Is there a gap in a chain of 4 species with biased exchange?

Each site of an infinite chain has the states |0⟩, |1⟩, |2⟩, |3⟩, and H = Σhᵢ, where hᵢ acts on 2 consecutive sites as P₁ + P₂ + P₃ + P₄ + P₅ + P₆, with orthogonal projectors on
P₁: |01⟩ − 3|10⟩
P₂: |02⟩ − 2|20⟩
P₃: |03⟩ − 4|30⟩
P₄: |12⟩ − 4|21⟩
P₅: 2|13⟩ − 3|31⟩
P₆: |23⟩ − 4|32⟩
Bound Δ, the infimum of the positive spectrum over all finite defects and domain walls between zero-energy states.

All bounds are rounded outwards (lower ones down, upper ones up). The factor after “at least” comes from the printed bounds, and is rounded down.

The moves conserve the counts N(1), N(2) and N(3). Up to period 3, the repeating patterns on which no term acts are 0, 1, 2 and 3.

Upper bounds. H maps a finite defect in such patterns only to other shapes and positions of it, and any positive level among these is at least Δ (z is the Bloch phase per step, tried at ±1). A search of hundreds of defects for low levels gave these examples:
- …000 1 000… only hops, in steps of 1. On it 10H = 10 − 3z − 3z⁻¹. At z = 1 this is 2/5.
- …000 2 000… only hops, in steps of 1. On it 5H = 5 − 2z − 2z⁻¹. At z = 1 this is 1/5.
- …111 3 111… only hops, in steps of 1. On it 13H = 13 − 6z − 6z⁻¹. At z = 1 this is 1/13.

On 3 sites, h₁+h₂ splits the strings on which it acts into connected classes. Those with the lowest nonzero levels are:
001 010 100 (and 1 more with this spectrum): [[1,−3,0], [−3,10,−3], [0,−3,9]]/10, eigenvalues 0, 7/10, 13/10
002 020 200 (and 1 more with this spectrum): [[1,−2,0], [−2,5,−2], [0,−2,4]]/5, eigenvalues 0, 3/5, 7/5
012 021 102 120 201 210: [[27,−40,−51,0,0,0], [−40,194,0,0,−68,0], [−51,0,187,−68,0,0], [0,0,−68,146,0,−40], [0,−68,0,0,153,−51], [0,0,0,−40,−51,313]]/170, characteristic polynomial x(x − 2)(425x² − 850x + 351)², eigenvalues 0, (85 − √1258)/85 (×2), (85 + √1258)/85 (×2), 2
113 131 311 (and 1 more with this spectrum): [[4,−6,0], [−6,13,−6], [0,−6,9]]/13, eigenvalues 0, 7/13, 19/13
123 132 213 231 312 321: [[26,−52,−52,0,0,0], [−52,276,0,0,−102,0], [−52,0,276,−102,0,0], [0,0,−102,166,0,−52], [0,−102,0,0,166,−52], [0,0,0,−52,−52,416]]/221, characteristic polynomial x(x − 2)(3757x² − 7514x + 2724)², eigenvalues 0, 0.476 (×2), 1.52 (×2), 2

Lower bounds. Let εₘ be the least nonzero level of m consecutive terms with open ends. Terms more than 1 apart commute, so their products are ≥ 0, and ‖h‖ ≤ 1. Squaring the block and adding its translates, as Knabe did, then gives Δ ≥ (mεₘ − 1)/(m − 1), which no length below makes positive. Gosset and Mozgunov's weights j(m + 1 − j) on the terms give (35/32)(ε₅ − 1/7) at m = 5. A semidefinite program also finds a γ for which H² − γH splits into positive m-term pieces and positive distant products, so Δ ≥ γ.
m | largest matrix | εₘ ≥ | in the class of | Gosset–Mozgunov | unknowns in the program | γ | seconds
2 | 6 | 0.4756 | 123 | none | 6 | 0.0769230 | 0.07
3 | 24 | 0.2989 | 1123 | none | – | not run | 0.03
4 | 60 | 0.2199 | 11123 | 0.0236 | – | not run | 0.08
5 | 180 | 0.1775 | 111123 | 0.0378 | – | not run | 0.4

A short certificate, checked exactly, is M = {h₁,h₂} + ΣᵢΣ_P aᵢ(P) Pᵢ ≥ 0, where h = ΣP:
projector | a₁, a₂ | 1 − Σa
P₁ | 2/3, 10/39 | 1/13
P₂ | 3/5, 21/65 | 1/13
P₃ | 1/2, 11/26 | 1/13
P₄ | 5/8, 31/104 | 1/13
P₅ | 6/13, 6/13 | 1/13
P₆ | 1/4, 35/52 | 1/13
The anticommutators have total weight 1 at distance 1, as in H², and farther terms commute and have products ≥ 0. So the translates of M add up to at most H² − (1/13)H, and Δ ≥ 1/13. On each class of connected states on which a term acts, M is
001 010 100 (and 1 more with this spectrum): [[100,−417,351], [−417,1862,−1833], [351,−1833,2340]]/3900, eigenvalues 0, 0.0714, 1.03
002 020 200 (and 1 more with this spectrum): [[21,−68,52], [−68,227,−182], [52,−182,156]]/325, characteristic polynomial x(8125x² − 10100x + 231), eigenvalues 0, 0.0233, 1.22
003 030 300 (and 1 more with this spectrum): [[187,−852,416], [−852,4045,−2548], [416,−2548,3536]]/7514, eigenvalues 0, 0.171, 0.863
012 021 102 120 201 210: eigenvalues 0, 0.00358, 0.0238, 1.25, 1.31, …
013 031 103 130 301 310: eigenvalues 0, 0.143, 0.195, 0.901, 1.01, …
023 032 203 230 302 320: eigenvalues 0, 0.184, 0.249, 0.904, 1.01, …
112 121 211 (and 1 more with this spectrum): eigenvalues 0, 0.138, 0.896
113 131 311 (and 1 more with this spectrum): [[24,−60,36], [−60,150,−90], [36,−90,54]]/169, eigenvalues 0 (×2), 228/169
123 132 213 231 312 321: eigenvalues 0, 0.000622, 0.00899, 1.60, 1.64, …
223 232 322 (and 1 more with this spectrum): [[595,−2588,832], [−2588,11405,−4212], [832,−4212,3536]]/15028, eigenvalues 0, 0.116, 0.918

The certificate meets the last defect's level, so Δ = 1/13 exactly. The level ε₅ exceeds Δ by a factor of at least 2.3.